The monomer–dimer gas on a three-dimensional net with coordination 4 and 5

The infinite net has sites A, B, C and D in each cell (r₁,r₂,r₃). The bonds are A–A(0,0,1), A–B, A–D, A–D(0,−1,0), B–C, B–D, B–D(1,0,0), C–C(0,0,1), C–D and their translates, where a bare letter means cell 0. Dimers cover bonds, no two sharing a site, with activity z = 2. Bound the pressure p = lim (ln Z)/N per site.

Bounds are rounded outwards (lower ones down, upper ones up). Gaps and percentages come from the printed numbers.

By Heilmann–Lieb the matching polynomial's roots are real, with squares x ≤ 4(5 − 1) = 16. So p is the mean of g(x) = ½ ln(1 + 2x), whose derivatives alternate in sign. By Godsil, ⟨xᵏ⟩ counts closed walks of length 2k on the tree of self-avoiding paths.

From A, the paths of 1, 2, … steps number 5, 19, 65, 212, 705, and the closed walks of 2, 4, … steps 5, 5² + 4×4 + 3 = 44, 5³ + 2×5×19 + 4×4² + 3² + 65 = 453, then 5015 and 57914.
From B, the paths of 1, 2, … steps number 4, 15, 50, 172, 591, and the closed walks of 2, 4, … steps 4, 4² + 3×4 + 3 = 31, 4³ + 2×4×15 + 3×4² + 3² + 50 = 291, then 3002 and 32819.
From C, the paths of 1, 2, … steps number 4, 13, 44, 152, 531, and the closed walks of 2, 4, … steps 4, 4² + 3×3 + 4 = 29, 4³ + 2×4×13 + 3×3² + 4² + 44 = 255, then 2486 and 25909.
From D, the paths of 1, 2, … steps number 5, 17, 57, 196, 661, and the closed walks of 2, 4, … steps 5, 5² + 2×4 + 3×3 = 42, 5³ + 2×5×17 + 2×4² + 3×3² + 57 = 411, then 4355 and 48536.
With two rings of 3 bonds per cell, the mean first departs from that on the tree of all non-reversing paths at k = 3: 711/2 − 6×2/4 = 705/2.

For k = 0, 1, …, the moments mₖ = ⟨xᵏ⟩ begin 1, 9/2, 73/2, 705/2, 7429/2, 82589/2, 952321/2, 11276729/2. The means of (16 − x)xᵏ begin 23/2, 71/2, 463/2, 3851/2, 36275/2, 369103/2.

A Gauss, Radau or Lobatto rule replaces the spectrum by a few weighted nodes with the same moments up to order K, fixing none, one or both ends of x's range as nodes. The others are the roots of a polynomial that is orthogonal under the weight which vanishes at those ends. The rule integrates a Hermite interpolant of g, whose remainder has one sign, so rules with a node at 0 give lower bounds and the others upper bounds.
K = 1: Lobatto gives (23/32) g(0) + (9/32) g(16), so p ≥ 0.491.
   Gauss gives g(9/2), so p ≤ 1.152.
K = 2: Radau gives (65/146) g(0) + (81/146) g(73/9), so p ≥ 0.789.
   Radau gives (529/594) g(71/23) + (65/594) g(16) ≈ 0.8774 + 0.1913, so p ≤ 1.069.
K = 3: Lobatto gives (701/1852) g(0) + 0.5743 g(463/71) + (127/2692) g(16) ≈ 0 + 0.759 + 0.082, so p ≥ 0.841.
   Gauss, from the roots of 65x² − 753x + 1016, gives 0.65264 g(1.5591) + 0.34736 g(10.026) ≈ 0.4619 + 0.5292, so p ≤ 0.992.
K = 4: Radau, from the roots of 254x² − 3849x + 11323, gives 0.2891 g(0) + 0.4792 g(3.995) + 0.2317 g(11.16) ≈ 0 + 0.526 + 0.365, so p ≥ 0.891.
   Radau, from the roots of 1402x² − 13925x + 14763, gives 0.58299 g(1.2068) + 0.395315 g(8.72543) + 0.021697 g(16) ≈ 0.35789 + 0.57619 + 0.03793, so p ≤ 0.973.
K = 5: Lobatto, from the roots of 2109x² − 28304x + 70183, gives 0.2587 g(0) + 0.4487 g(3.282) + 0.2822 g(10.14) + 0.01040 g(16) ≈ 0 + 0.454 + 0.431 + 0.018, so p ≥ 0.903.
   Gauss, from the roots of 6547x³ − 122632x² + 563189x − 366100, gives 0.4730 g(0.7756) + 0.3661 g(6.062) + 0.16091 g(11.894) ≈ 0.2215 + 0.4713 + 0.2583, so p ≤ 0.952.
K = 6: Radau, from the roots of 18305x³ − 406152x² + 2533567x − 3844564, gives 0.2121 g(0) + 0.3807 g(2.242) + 0.2898 g(7.572) + 0.11737 g(12.375) ≈ 0 + 0.3239 + 0.4030 + 0.1906, so p ≥ 0.917.
   Radau, from the roots of 1016911x³ − 17301336x² + 70131057x − 38474380, gives 0.43496 g(0.64836) + 0.3558 g(5.250) + 0.20427 g(11.115) + 0.004974 g(16) ≈ 0.1808 + 0.4345 + 0.3213 + 0.0087, so p ≤ 0.946.

Gaps are relative to the last row's midpoint, p ≈ 0.931, and some odd K are skipped.
K | p ≥ | p ≤ | gap/p
6 | 0.917 | 0.946 | 3.1%
7 | 0.921 | 0.939 | 1.9%
8 | 0.925 | 0.937 | 1.3%
10 | 0.9287 | 0.9328 | 0.44%
12 | 0.9298 | 0.9315 | 0.18%
14 | 0.93030 | 0.93096 | 0.071%
These rules and 14 exact moments took 6 s. The Mayer series begins 9/2 − 73/2 + 470 − 7429 ≈ −6991, with growing terms. At K = 8, knowing only x ≤ 32 gives p ≤ 0.938, and having no ceiling p ≤ 0.939, which multiply the gap by 1.1 and 1.2.

The covered share of the sites is ρ = ⟨zx/(1 + zx)⟩. Its derivatives in x alternate too, and the rules without the top node are Padé approximants. These are the first few.
ρ ≤ 9z/(2 + 9z) = 0.9000
ρ ≥ 81z/(18 + 146z) ≥ 0.5225
ρ ≤ (585z + 2032z²)/(130 + 1506z + 2032z²) ≤ 0.8251
ρ ≥ (2286z + 16099z²)/(508 + 7698z + 22646z²) ≥ 0.6476
ρ ≤ (58923z + 625757z² + 732200z³)/(13094 + 245264z + 1126378z² + 732200z³) ≤ 0.7803
K = 14 gives 0.7314 ≤ ρ ≤ 0.7352. The Bethe approximation, which ignores rings, gives p ≈ 0.9338, and that lies 0.31% of p above the upper bound.